Testing the harmonic approximation for a quadratic-plus-octic potential in three dimensions

(a) A particle in three dimensions has H = −∇² + V with V = r⁸/4 + 2r² (ħ²/2m = 1). E₀ is its lowest energy. Let C be the estimate of E₀ from the harmonic approximation at the minimum of V. Prove or refute the claim E₀ ≥ C.
(b) As in (a), with V = 4r⁸ + 2r².
(c) As in (a), with V = 9r⁸ + 2r².

Bounds are rounded outwards (lower ones down, upper ones up), and in the proof C is rounded towards E₀. Gaps and percentages come from the rounded numbers as printed.

(a) The ground state has no node, so work among radial states. Here ∇²ψ = ψ″ + 2ψ′/r, with weight r².

V is least at r = 0, where V ≈ 2r², a 3-dimensional oscillator. So C = 3√2 < 4.243.

For real W(r), integrating ‖ψ′ + Wψ‖² by parts gives H = A†A + U, with A = d/dr + W and U = V + div W − W², where div W = W′ + 2W/r (it is enough to treat ψ that vanish near r = 0). As A†A ≥ 0, E₀ ≥ inf U, and a number lies under U if the difference can be written with no negative term. With W = ar, U = r⁸/4 + (2 − a²)r² + 3a, and inf U is largest near a = 1.66. For W = 3r/2,
  div W = 9/2 and W² = 9r²/4
  U = r⁸/4 − r²/4 + 9/2
  U − 35/8 = r⁸/4 − r²/4 + 1/8 = (r² − 2/3)²(r⁴/4 + r²/3 + 19/72) + (5/72)(r² − 1/3)² ≥ 0
so E₀ ≥ 35/8 = 4.375. That exceeds C, so the claim is true here.

Upper bound. The mean energy of any trial state is at least E₀. The state ψ = e^(−ar²/2) has ⟨rⁿ⁺²⟩/⟨rⁿ⟩ = (n + 3)/(2a), and kinetic energy 3a/2. So ⟨H⟩ = 3a/2 + 945/(64a⁴) + 3/a, which has a minimum near a = 2.29, and a = 5/2 gives E₀ ≤ 15/4 + 189/500 + 6/5 = 666/125 = 5.328.

A more flexible state does better. Take ψ = (1 + 3r²/4)φ with φ = e^(−3r²/2), so that ψ′/φ = −9r³/4 − 3r/2. Averaging over the normalized φ², ⟨rⁿ⁺²⟩/⟨rⁿ⟩ = (n + 3)/6, so ⟨r²⟩ = 1/2, ⟨r⁴⟩ = 5/12, ⟨r⁶⟩ = 35/72, ⟨r⁸⟩ = 35/48, ⟨r¹⁰⟩ = 385/288 and ⟨r¹²⟩ = 5005/1728. Then
  norm = ⟨9r⁴/16 + 3r²/2 + 1⟩ = 15/64 + 3/4 + 1 = 127/64
  kinetic = ⟨81r⁶/16 + 27r⁴/4 + 9r²/4⟩ = 315/128 + 45/16 + 9/8 = 819/128
  potential = ⟨9r¹²/64 + 3r¹⁰/8 + r⁸/4 + 9r⁶/8 + 3r⁴ + 2r²⟩ = 5005/12288 + 385/768 + 35/192 + 35/64 + 5/4 + 1 = 47773/12288
and E₀ ≤ (819/128 + 47773/12288)/(127/64) < 5.184.

So 4.375 ≤ E₀ ≤ 5.184, a gap of 16% of the zero-point energy. Numerically (uncertified) E₀ ≈ 5.1352. On the same scale the lower bound misses it by 15%, and the upper bounds 5.328 and 5.184 by 3.8% and 0.95%. C ≈ 4.2426 lies below the numerical E₀ by 17% of that scale.

(b) V is least at r = 0, where V ≈ 2r², a 3-dimensional oscillator. So C = 3√2 < 4.25.

With W = ar, U = 4r⁸ + (2 − a²)r² + 3a, and inf U is largest near a = 2.42. For W = 2r,
  div W = 6 and W² = 4r²
  U = 4r⁸ − 2r² + 6
  U − 21/4 = 4r⁸ − 2r² + 3/4 = (r² − 1/2)²(4r⁴ + 4r² + 3) ≥ 0
so E₀ ≥ 21/4 = 5.25. That exceeds C, so the claim is true here.

Upper bound. The state ψ = e^(−ar²/2) has ⟨rⁿ⁺²⟩/⟨rⁿ⟩ = (n + 3)/(2a), and kinetic energy 3a/2. So ⟨H⟩ = 3a/2 + 945/(4a⁴) + 3/a, which has a minimum near a = 3.74, and a = 4 gives E₀ ≤ 6 + 945/1024 + 3/4 = 7857/1024 < 7.68.

A more flexible state does better. Take ψ = (1 + 9r²/4)φ with φ = e^(−21r²/8), so that ψ′/φ = −189r³/16 − 3r/4. Averaging over the normalized φ², ⟨rⁿ⁺²⟩/⟨rⁿ⟩ = 2(n + 3)/21, so ⟨r²⟩ = 2/7, ⟨r⁴⟩ = 20/147, ⟨r⁶⟩ = 40/441, ⟨r⁸⟩ = 80/1029, ⟨r¹⁰⟩ = 1760/21609 and ⟨r¹²⟩ = 45760/453789. Then
  norm = ⟨81r⁴/16 + 9r²/2 + 1⟩ = 135/196 + 9/7 + 1 = 583/196
  kinetic = ⟨35721r⁶/256 + 567r⁴/32 + 9r²/16⟩ = 405/32 + 135/56 + 9/56 = 3411/224
  potential = ⟨81r¹²/4 + 18r¹⁰ + 4r⁸ + 81r⁶/8 + 9r⁴ + 2r²⟩ = 34320/16807 + 3520/2401 + 320/1029 + 45/49 + 60/49 + 4/7 = 329417/50421
and E₀ ≤ (3411/224 + 329417/50421)/(583/196) < 7.32.

So 5.25 ≤ E₀ ≤ 7.32, a gap of 29% of the zero-point energy. Numerically (uncertified) E₀ ≈ 7.201. On the same scale the lower bound misses it by 27%, and the upper bounds 7.68 and 7.32 by 6.7% and 1.7%. C ≈ 4.243 lies below the numerical E₀ by 41% of that scale.

(c) V is least at r = 0, where V ≈ 2r², a 3-dimensional oscillator. So C = 3√2 < 4.25.

With W = ar, U = 9r⁸ + (2 − a²)r² + 3a, and inf U is largest near a = 2.78. For W = 3r,
  div W = 9 and W² = 9r²
  U = 9r⁸ − 7r² + 9
  U − 23/4 = 9r⁸ − 7r² + 13/4 = (r² − 1/2)²(9r⁴ + 9r² + 7/4) + 5(r² − 3/4)² ≥ 0
so E₀ ≥ 23/4 = 5.75. That exceeds C, so the claim is true here.

Upper bound. The state ψ = e^(−ar²/2) has ⟨rⁿ⁺²⟩/⟨rⁿ⟩ = (n + 3)/(2a), and kinetic energy 3a/2. So ⟨H⟩ = 3a/2 + 8505/(16a⁴) + 3/a, which has a minimum near a = 4.36, and a = 4 gives E₀ ≤ 6 + 8505/4096 + 3/4 = 36153/4096 < 8.83.

A more flexible state does better. Take ψ = (1 + 2r²)φ with φ = e^(−3r²), so that ψ′/φ = −12r³ − 2r. Averaging over the normalized φ², ⟨rⁿ⁺²⟩/⟨rⁿ⟩ = (n + 3)/12, so ⟨r²⟩ = 1/4, ⟨r⁴⟩ = 5/48, ⟨r⁶⟩ = 35/576, ⟨r⁸⟩ = 35/768, ⟨r¹⁰⟩ = 385/9216 and ⟨r¹²⟩ = 5005/110592. Then
  norm = ⟨4r⁴ + 4r² + 1⟩ = 5/12 + 1 + 1 = 29/12
  kinetic = ⟨144r⁶ + 48r⁴ + 4r²⟩ = 35/4 + 5 + 1 = 59/4
  potential = ⟨36r¹² + 36r¹⁰ + 9r⁸ + 8r⁶ + 8r⁴ + 2r²⟩ = 5005/3072 + 385/256 + 105/256 + 35/72 + 5/6 + 1/2 = 49423/9216
and E₀ ≤ (59/4 + 49423/9216)/(29/12) < 8.33.

So 5.75 ≤ E₀ ≤ 8.33, a gap of 32% of the zero-point energy. Numerically (uncertified) E₀ ≈ 8.173. On the same scale the lower bound misses it by 30%, and the upper bounds 8.83 and 8.33 by 8.0% and 1.9%. C ≈ 4.243 lies below the numerical E₀ by 48% of that scale.